A sum of squares for spinless fermions on the complete graph of five sites

The c are fermion operators, and n = c†c. There are N particles. Enclose the lowest eigenvalue E₀ of
  (a) H = 3n₁n₂ + 2n₁n₃ + 2n₁n₄ + 3n₁n₅ + 3n₂n₃ + 2n₂n₄ + 2n₂n₅ + 3n₃n₄ + 2n₃n₅ + 3n₄n₅ + (c†₁c₂ − 2c†₁c₃ − 2c†₁c₄ + c†₁c₅ + c†₂c₃ − 2c†₂c₄ − 2c†₂c₅ + c†₃c₄ − 2c†₃c₅ + c†₄c₅ + h.c.); N = 3
  (b) H = 2n₁n₂ + 2n₁n₃ + 2n₁n₄ + 2n₁n₅ + 2n₂n₃ + 2n₂n₄ + 2n₂n₅ + 2n₃n₄ + 2n₃n₅ + 2n₄n₅ − (c†₁c₂ + c†₁c₃ + c†₁c₄ + c†₁c₅ + c†₂c₃ + c†₂c₄ + c†₂c₅ + c†₃c₄ + c†₃c₅ + c†₄c₅ + h.c.); N = 3

Bounds are rounded outwards (lower ones down, upper ones up). Unless stated otherwise, percentages come from the rounded numbers as printed.

(a) The aim is to write the energy as a constant plus squares A†A, whose means cannot be negative. H is unchanged by complex conjugation and the site permutations (1 2 3 4 5) and (1 2)(3 5). Average the ground state over the group that these generate, and write ≃ between operators that then have equal means. Then H ≃ 10c†₁c₂ − 20c†₁c₃ + 15n₁n₂ + 10n₁n₃. Take
  A₁ = 6c₂ + 4c₃ − 4c₄ − 7c₅
    A₁†A₁ = 36n₂ + 16n₃ + 16n₄ + 49n₅ + (24c†₂c₃ − 24c†₂c₄ − 42c†₂c₅ − 16c†₃c₄ − 28c†₃c₅ + 28c†₄c₅ + h.c.) ≃ 117n₁ + 72c†₁c₂ − 188c†₁c₃
  A₂ = 7c†₁ − 4c†₂ + 17c†₃ + 2c†₅ − 4n₁c†₃ − 3n₂c†₃ − 5n₄c†₃
    A₂†A₂ = 358 − 169n₁ − 109n₂ − 289n₃ − 145n₄ − 4n₅ + 24n₁n₂ + 120n₁n₃ + 40n₁n₄ + 93n₂n₃ + 30n₂n₄ + 145n₃n₄ − 24n₁n₂n₃ − 40n₁n₃n₄ − 30n₂n₃n₄ + (28c†₁c₂ − 91c†₁c₃ − 14c†₁c₅ + 56c†₂c₃ + 8c†₂c₅ − 34c†₃c₅ − 16n₁c†₂c₃ + 8n₁c†₃c₅ + 21n₂c†₁c₃ + 6n₂c†₃c₅ + 35n₄c†₁c₃ − 20n₄c†₂c₃ + 10n₄c†₃c₅ + h.c.) ≃ 358 − 716n₁ + 140c†₁c₂ − 234c†₁c₃ + 262n₁n₂ + 190n₁n₃ − 72n₁c†₂c₃ + 98n₁c†₂c₄ + 62n₂c†₁c₃ − 54n₁n₂n₃ − 40n₁n₂n₄
  A₃ = 4c†₂c₃ − 6c†₂c₄ − 4c†₂c₅ + 3n₁n₂ + 3n₂n₃ + 6n₂n₅
    A₃†A₃ = 16n₃ + 36n₄ + 16n₅ + 9n₁n₂ − 7n₂n₃ − 36n₂n₄ + 20n₂n₅ + 18n₁n₂n₃ + 36n₁n₂n₅ + 36n₂n₃n₅ − (24c†₃c₄ + 16c†₃c₅ − 24c†₄c₅ − 12n₁c†₂c₃ + 18n₁c†₂c₄ + 12n₁c†₂c₅ − 24n₂c†₃c₄ − 16n₂c†₃c₅ + 24n₂c†₄c₅ + 18n₃c†₂c₄ + 12n₃c†₂c₅ − 24n₅c†₂c₃ + 36n₅c†₂c₄ + h.c.) ≃ 68n₁ − 32c†₁c₃ + 2n₁n₂ − 16n₁n₃ + 72n₁c†₂c₃ − 100n₁c†₂c₄ − 60n₂c†₁c₃ + 54n₁n₂n₃ + 36n₁n₂n₄
  (Σn − 3) ≃ −3 + 5n₁, whose mean is 0
Let W = A₁†A₁ + 2A₂†A₂ + 2A₃†A₃ + 236(Σn − 3), and compare it with the energy term by term:
operator | coefficient in W | in 36H
c†₁c₂ | 72 + 2·140 = 352 | 360
c†₁c₃ | −188 + 2·(−234) + 2·(−32) = −720 | −720
n₁n₂ | 2·262 + 2·2 = 528 | 540
n₁n₃ | 2·190 + 2·(−16) = 348 | 360
n₁ | 117 + 2·(−716) + 2·68 + 236·5 = 1 | 0
n₂c†₁c₃ | 2·62 + 2·(−60) = 4 | 0
n₁c†₂c₄ | 2·98 + 2·(−100) = −4 | 0
n₁c†₂c₃ | 2·(−72) + 2·72 = 0 | 0
n₁n₂n₃ | 2·(−54) + 2·54 = 0 | 0
n₁n₂n₄ | 2·(−40) + 2·36 = −8 | 0
1 | 2·358 + 236·(−3) = 8 | 0
So 36H ≃ W − 8 − n₁ + 8c†₁c₂ + 12n₁n₂ + 12n₁n₃ + 4n₁c†₂c₄ − 4n₂c†₁c₃ + 8n₁n₂n₄. As ⟨W⟩ ≥ 0 and products of n's have means in [0, 1] and the other terms in [−½, ½], E₀ ≥ (−8 − 1 − 4 − 2 − 2)/36 = −17/36 ≥ −0.4723.

For an upper bound, take the state (unnormalized; a ket lists its sites' occupations, and its own creation operators stand in the order of those sites):
  3|11100⟩ − 2|11010⟩ + 3|11001⟩ − 2|10110⟩ − 2|10101⟩ + 3|10011⟩ + 3|01110⟩ − 2|01101⟩ − 2|01011⟩ + 3|00111⟩ on sites 1, 2, 3, 4 and 5, with ⟨c†₁c₂⟩ = ⟨c†₁c₅⟩ = ⟨c†₂c₃⟩ = ⟨c†₃c₄⟩ = ⟨c†₄c₅⟩ = −8/65, ⟨c†₁c₃⟩ = ⟨c†₁c₄⟩ = ⟨c†₂c₄⟩ = ⟨c†₂c₅⟩ = ⟨c†₃c₅⟩ = 21/65, ⟨n₁n₂⟩ = ⟨n₁n₅⟩ = ⟨n₂n₃⟩ = ⟨n₃n₄⟩ = ⟨n₄n₅⟩ = 22/65, ⟨n₁n₃⟩ = ⟨n₁n₄⟩ = ⟨n₂n₄⟩ = ⟨n₂n₅⟩ = ⟨n₃n₅⟩ = 17/65
This gives 10·(−8/65) − 20·(21/65) = −100/13 from the hopping and 15·(22/65) + 10·(17/65) = 100/13 from the interaction. So ⟨H⟩ = 0.

Hence −0.4723 ≤ E₀ ≤ 0, a gap of 6.1% of the energy that the trial state gains by hopping (7.692). Numerically (uncertified) E₀ ≈ 0.0000, so the lower bound has all of the slack. Of the unrounded lower bound's slack in the ground state, in shares rounded to add up, the squares in turn hold 4%, 3%, 3%, and the leftover terms 90%.

(b) H is unchanged by complex conjugation and the site permutations (1 2 3 4 5) and (1 2). Average the ground state over the group that these generate, and write ≃ between operators that then have equal means. Then H ≃ −20c†₁c₂ + 20n₁n₂. Take
  A₁ = 2c†₁ + 17c†₄ − 4n₁c†₄ − 4n₂c†₄ − 4n₃c†₄ + 3n₄c†₁ + 5n₄c†₂ + 5n₄c†₃ + 3n₄c†₅ + 2n₅c†₂ + 2n₅c†₃ − 2n₅c†₄
    A₁†A₁ = 293 − 124n₁ − 120n₂ − 120n₃ − 209n₄ − 56n₅ + 32n₁n₂ + 32n₁n₃ + 99n₁n₄ + 16n₁n₅ + 32n₂n₃ + 95n₂n₄ + 12n₂n₅ + 95n₃n₄ + 12n₃n₅ + 95n₄n₅ − 32n₁n₂n₄ − 32n₁n₃n₄ − 16n₁n₄n₅ − 32n₂n₃n₄ − 36n₂n₄n₅ − 36n₃n₄n₅ − (65c†₁c₄ + 65c†₂c₄ + 65c†₃c₄ + 45c†₄c₅ − 20n₁c†₂c₄ − 20n₁c†₃c₄ − 12n₁c†₄c₅ − 20n₂c†₁c₄ − 20n₂c†₃c₄ − 12n₂c†₄c₅ − 20n₃c†₁c₄ − 20n₃c†₂c₄ − 12n₃c†₄c₅ + 25n₄c†₁c₂ + 25n₄c†₁c₃ + 15n₄c†₁c₅ + 25n₄c†₂c₃ + 21n₄c†₂c₅ + 21n₄c†₃c₅ + 4n₅c†₁c₂ + 4n₅c†₁c₃ − 10n₅c†₁c₄ + 4n₅c†₂c₃ + 12n₅c†₂c₄ + 12n₅c†₃c₄ − 8n₁n₅c†₂c₄ − 8n₁n₅c†₃c₄ − 8n₂n₅c†₃c₄ − 8n₃n₅c†₂c₄ + 6n₄n₅c†₁c₂ + 6n₄n₅c†₁c₃ + 20n₄n₅c†₂c₃ + h.c.) ≃ 293 − 629n₁ − 480c†₁c₂ + 520n₁n₂ − 4n₁c†₂c₃ − 184n₁n₂n₃
  A₂ = 7 − 5n₂ − 5n₃ − 2n₁n₄ − 3n₁n₅ + 3n₂n₃ − 2n₄n₅
    A₂² = 49 − 45n₂ − 45n₃ − 24n₁n₄ − 33n₁n₅ + 41n₂n₃ − 24n₄n₅ + 20n₁n₂n₄ + 30n₁n₂n₅ + 20n₁n₃n₄ + 30n₁n₃n₅ + 32n₁n₄n₅ + 20n₂n₄n₅ + 20n₃n₄n₅ − 12n₁n₂n₃n₄ − 18n₁n₂n₃n₅ − 12n₂n₃n₄n₅ ≃ 49 − 90n₁ − 40n₁n₂ + 172n₁n₂n₃ − 42n₁n₂n₃n₄
  (Σn − 3) ≃ −3 + 5n₁, whose mean is 0
Let W = A₁†A₁ + A₂² + 144(Σn − 3):
operator | in W | in 24H
c†₁c₂ | −480 | −480
n₁n₂ | 520 − 40 = 480 | 480
n₁ | −629 − 90 + 144·5 = 1 | 0
n₁c†₂c₃ | −4 | 0
n₁n₂n₃ | −184 + 172 = −12 | 0
n₁n₂n₃n₄ | −42 | 0
1 | 293 + 49 + 144·(−3) = −90 | 0
So 24H ≃ W + 90 − n₁ + 4n₁c†₂c₃ + 12n₁n₂n₃ + 42n₁n₂n₃n₄. Thus E₀ ≥ (90 − 1 − 2)/24 = 29/8 = 3.625.

For an upper bound, take the state:
  |11100⟩ + |11010⟩ + |11001⟩ on sites 1, 2, 3, 4 and 5, with ⟨c†₁c₂⟩ = ⟨c†₁c₃⟩ = ⟨c†₁c₄⟩ = ⟨c†₁c₅⟩ = ⟨c†₂c₃⟩ = ⟨c†₂c₄⟩ = ⟨c†₂c₅⟩ = ⟨n₃n₄⟩ = ⟨n₃n₅⟩ = ⟨n₄n₅⟩ = 0, ⟨c†₃c₄⟩ = ⟨c†₃c₅⟩ = ⟨c†₄c₅⟩ = ⟨n₁n₃⟩ = ⟨n₁n₄⟩ = ⟨n₁n₅⟩ = ⟨n₂n₃⟩ = ⟨n₂n₄⟩ = ⟨n₂n₅⟩ = 1/3, ⟨n₁n₂⟩ = 1
This gives −6·(1/3) = −2 from the hopping and 2 + 12·(1/3) = 6 from the interaction. So ⟨H⟩ = 4.

Hence 3.625 ≤ E₀ ≤ 4, a gap of 19% of the energy that the trial state gains by hopping (2). Numerically E₀ ≈ 4.0000, so the lower bound has all of the slack. The squares hold 55%, 2%, and the leftover terms 43%.